Ground-state conditions on ⟨ZZ⟩ for the transverse-field Ising model on a modulated checkerboard lattice, J = (−0.5, 1, −1), h = 3

Spins 1/2 with Pauli matrices X, Y, Z sit on an infinite checkerboard lattice with a periodic pattern of couplings. Its 2D cell has two sites (A1, A2), and A2(−1,−1) is A2 shifted by (−1,−1) cells. Each cell's six bonds form three symmetry classes:
class 1, J₁ = −0.5: A1–A2, A1–A2(−1,−1) (making chains)
class 2, J₂ = 1: A1–A1(0,1), A2–A2(1,0) (making chains)
class 3, J₃ = −1: A1–A2(−1,0), A1–A2(0,−1) (making chains)
H = Σ J ZᵢZⱼ − h Σ Xᵢ counts each bond once, with h = 3. Bound z₃, the mean of ⟨ZZ⟩ over the class-3 bonds, from both sides, for every periodic state that has the least energy per site, e.

Bounds and ranges are rounded outwards (lower ends down, upper ends up), and a tiny safety margin can shift even round values. Widths and percentages come from the printed numbers.

Let z₁, z₂, z₃ be the means of ⟨ZZ⟩ over each class and x that of ⟨X⟩ over the sites. Then e = −0.5 z₁ + z₂ − z₃ − 3x. A ground state is stationary, ⟨[H, O]⟩ = 0 for any local O. It is also stable, ⟨P†[H, P]⟩ ≥ 0, as no local operator P can lower its energy (Bratteli–Kishimoto–Robinson). Both conditions are linear in the state, so they survive averaging over symmetries.

Call A1 site 0 and its neighbours A2, A2(−1,−1), A1(0,1), A1(0,−1), A2(−1,0), A2(0,−1) sites 1 to 6. Then
  [H, Z₀]/2i = 3Y₀
  [H, Y₀]/2i = −3Z₀ + 0.5 X₀Z₁ + 0.5 X₀Z₂ − X₀Z₃ − X₀Z₄ + X₀Z₅ + X₀Z₆
For P = aZ₀ + ibY₀, stability reads a²(3x) + 2ab(3) + b²(3x + z₁ − 2z₂ + 2z₃) ≥ 0 for all real a and b. So x > 0 and, since |⟨ZZ⟩| ≤ 1, the determinant gives 3x² + 5x ≥ 3. That alone proves x ≥ 0.468.
Stationarity of Y₀Z₁, with equivalent strings merged, is
  0.5 x + 3⟨Y₀Y₁⟩ − 3z₁ + 0.5 ⟨X₀Z₁Z₂⟩ − ⟨X₀Z₁Z₃⟩ − ⟨X₀Z₁Z₄⟩ + ⟨X₀Z₁Z₅⟩ + ⟨X₀Z₁Z₆⟩ = 0.

Any state bounds e from above. These repeat a unit along the given cell vectors, perhaps with commuting or disjoint gates on top, so that interval arithmetic can evaluate them on the infinite lattice.
optimized unit | repeated by | e ≤
two unentangled spins | (1,0) (0,1) | −3 + 10⁻⁶
two spins with 6 commuting gates exp(−iθSᶻSᶻ), one a bond, in local axes | (1,0) (0,1) | −3.1503
one 16-site cluster | (3,−2) (1,2) | −3.1117
one 16-site cluster joined by three 4-site gates | (2,−2) (1,3) | −3.1549

The matrix ⟨P†Q⟩ over any list of operators is positive semidefinite in every state. A ground state averaged over symmetries keeps its energy, so entries can be equated under translations and 4 point operations, and many vanish or coincide by spin symmetries and time reversal. Optimizing over the remaining entries, or moments, is a semidefinite program, whose dual certificate is verified in interval arithmetic. The list is centred on A1, with 1 included, and reach is the sum of an operator's sites' distances from the centre, in bonds. This positivity uses X, Y, Z to reach 3 (141); H's own bond strings to reach 3 (30); other Pauli strings on bonds to reach 2 (96). Stability uses X, Y, Z to reach 1 (21); bond strings to reach 1 (54). The equations come from those short products O of two listed operators whose commutator needs no new moment. Each row minimizes and maximizes z₃, and also e where no trial energy is assumed.
row | constraints | moments | equations | z₃ | width, of the possible 2 | e | seconds for z₃
1 | positivity, and e at most the unentangled state's | 1322 | 0 | −0.105 to 0.479 | 29% | ≥ −3.1596 | 3
2 | positivity, and e at most the best trial state's | 1322 | 0 | 0.106 to 0.197 | 4.6% | ≥ −3.1596 | 3
3 | positivity and stationarity, with no trial state | 1322 | 30 | −0.791 to 0.748 | 77% | −3.1596 to 3.4355 | 2
4 | row 3, and stability for P on one site | 1322 | 30 | 0.059 to 0.294 | 12% | −3.1596 to −3.0078 | 2
5 | row 3, and stability for sums of one-site operators | 1322 | 30 | 0.127 to 0.192 | 3.3% | −3.1596 to −3.1259 | 2
6 | row 5, with bond strings in those sums | 1406 | 57 | 0.139 to 0.160 | 1.1% | −3.1595 to −3.1533 | 4
7 | row 6 without stationarity | 1406 | 0 | 0.132 to 0.176 | 2.2% | −3.1596 to −3.1527 | 4
8 | row 6, and e at most the best trial state's | 1406 | 57 | 0.139 to 0.160 | 1.1% | ≥ −3.1595 | 4
9 | row 8 with longer lists | 3557 | 240 | 0.142 to 0.154 | 0.60% | ≥ −3.1592 | 50

Row 9 takes H's own bond strings to reach 4 (52); other Pauli strings on bonds to reach 3 (240) for positivity and X, Y, Z to reach 2 (69) for stability. The trial energy alone (row 2) leaves a window of 0.091, stability and stationarity alone (row 6) leave 0.021, and together (row 8) they leave 0.021. With no wavefunction at all, the conditions prove e ≤ −3.1533, which beats the unentangled state but not the best one.

The rows' certificates aren't printed. Row 9 gives the best lower bound on e, and a trial state the best upper one. So −3.1592 ≤ e ≤ −3.1549, which is 0.1549 to 0.1592 below the unentangled state's −3. Diagonalizing 16 sites with periods (2,2) (2,−2) gives an uncertified −3.1644, which the lower bound rules out for the infinite lattice.
The result is 0.142 ≤ z₃ ≤ 0.154, from row 9. The unentangled state has 0.000, which is ruled out, and the best trial state has 0.140, which is ruled out. Row 8 also bounds other symmetry-averaged means:
mean | proved range
z₁ | −0.008 to 0.018
z₂ | −0.160 to −0.139
x | 0.946 to 0.956
ZZ on A1–A1(1,0) (2 steps apart) | −0.023 to 0.018
ZZ on A1–A1(1,1) (2 steps apart) | −0.022 to 0.029
ZZ on A1–A1(2,0) (3 steps apart) | −0.026 to 0.033

At other fields, row 6 needs no trial state to give:
h | z₃ | e | width of e's range, relative to its lower end
1 | 0.016 to 0.882 | −1.6722 to −1.2667 | 24%
2 | 0.174 to 0.462 | −2.2460 to −2.2018 | 2.0%
4 | 0.109 to 0.114 | −4.1232 to −4.1214 | 0.044%
5 | 0.089 to 0.091 | −5.1007 to −5.0999 | 0.016%
7 | 0.065 to 0.066 | −7.0740 to −7.0737 | 0.0042%